Three proposed lower bounds for Ra⁷¹⁺

In atomic units and in the continuum, 17 electrons around a fixed charge 88 have H = Σ (pᵢ²/2 − 88/rᵢ) + Σ 1/rᵢⱼ, with 136 pairs. E is the lowest energy.
Test these claims.
(a) Bazley's projection gives a pair a repulsion of at least 1408/35, from ⟨r₁₂⟩ = 35/1408. With 136 pairs added to the bare shells, E ≥ −3872·(2 + 8/4 + 7/9) + 136·1408/35.
(b) 1/rᵢⱼ ≥ 1/(rᵢ + rⱼ) ≥ (1/rᵢ + 1/rⱼ)/4 reduces the nuclear charge by 16/4, and filling shells gives E ≥ −84²·(2 + 8/4 + 7/9)/2.
(c) The shells hold 2, 8, 7. Drop the repulsion within each shell, and let the lower shells screen the nucleus: E ≥ −2·88²/2 − 8·86²/8 − 7·78²/18.

Final and intermediate bounds are rounded outwards (lower ones down, upper ones up). The gap comes from the printed bounds.

1. A trial state. For this bound, take the filling 1s² 2p⁶ 2s² 3d⁷, which needn't be the atom's own. Average over determinants and drop exchange. By Newton's theorem each pair repels by at most ⟨1/r⟩ of its later member, so each subshell sees a point charge Z* and can be hydrogenic. Within a nodeless one there is a further factor 1 − C(4n, 2n)/16ⁿ, at most 5/8 for 1s, 0.73 for 2p and 0.78 for 3d. Some combination of hydrogenic 1s and 2s is orthogonal to the 1s already chosen, and serves as 2s with energy at most −Z*²/8.
1s²: Z* = 88 − 5/16 = 87.6875, energy −2·87.6875²/2 ≤ −7689
2p⁶: Z* = 88 − 2 − 2.5·0.73 = 84.175, energy −6·84.175²/8 ≤ −5314
2s²: Z* = 88 − 8 − 0.5 = 79.5, energy −2·79.5²/8 ≤ −1580
3d⁷: Z* = 88 − 10 − 3·0.78 = 75.66, energy −7·75.66²/18 ≤ −2226
The sum gives E ≤ −16809.

2. A bound that holds. Without repulsion the levels −3872/n² fill as 2, 8, 7, so E ≥ −3872·(2 + 8/4 + 7/9) = −166496/9 ≥ −18500.

3. The claims.
(a) comes to −13029 (rounded down), and is false: the trial state lies at least 3780 below it. The projection only counts pairs with both electrons in 1s, and at most one of the 136 is there.
(b) comes to −16856, which the bounds here don't decide, though a numerical estimate of E, −17090 (uncertified), is below it. The argument fails. The second inequality is reversed: at the radii 1/88 and 9/88 its sides are 8.80 and 24.4.
(c) comes to −17506, which the bounds here don't decide. The argument fails. A point charge at the nucleus can repel more than the electron that it stands for: 1/r₁₂ ≥ 1/r₂ fails whenever electron 1 is on the far side.

Result: −18500 ≤ E ≤ −16809. The gap is 10.1% of the trial state's total binding, 16809.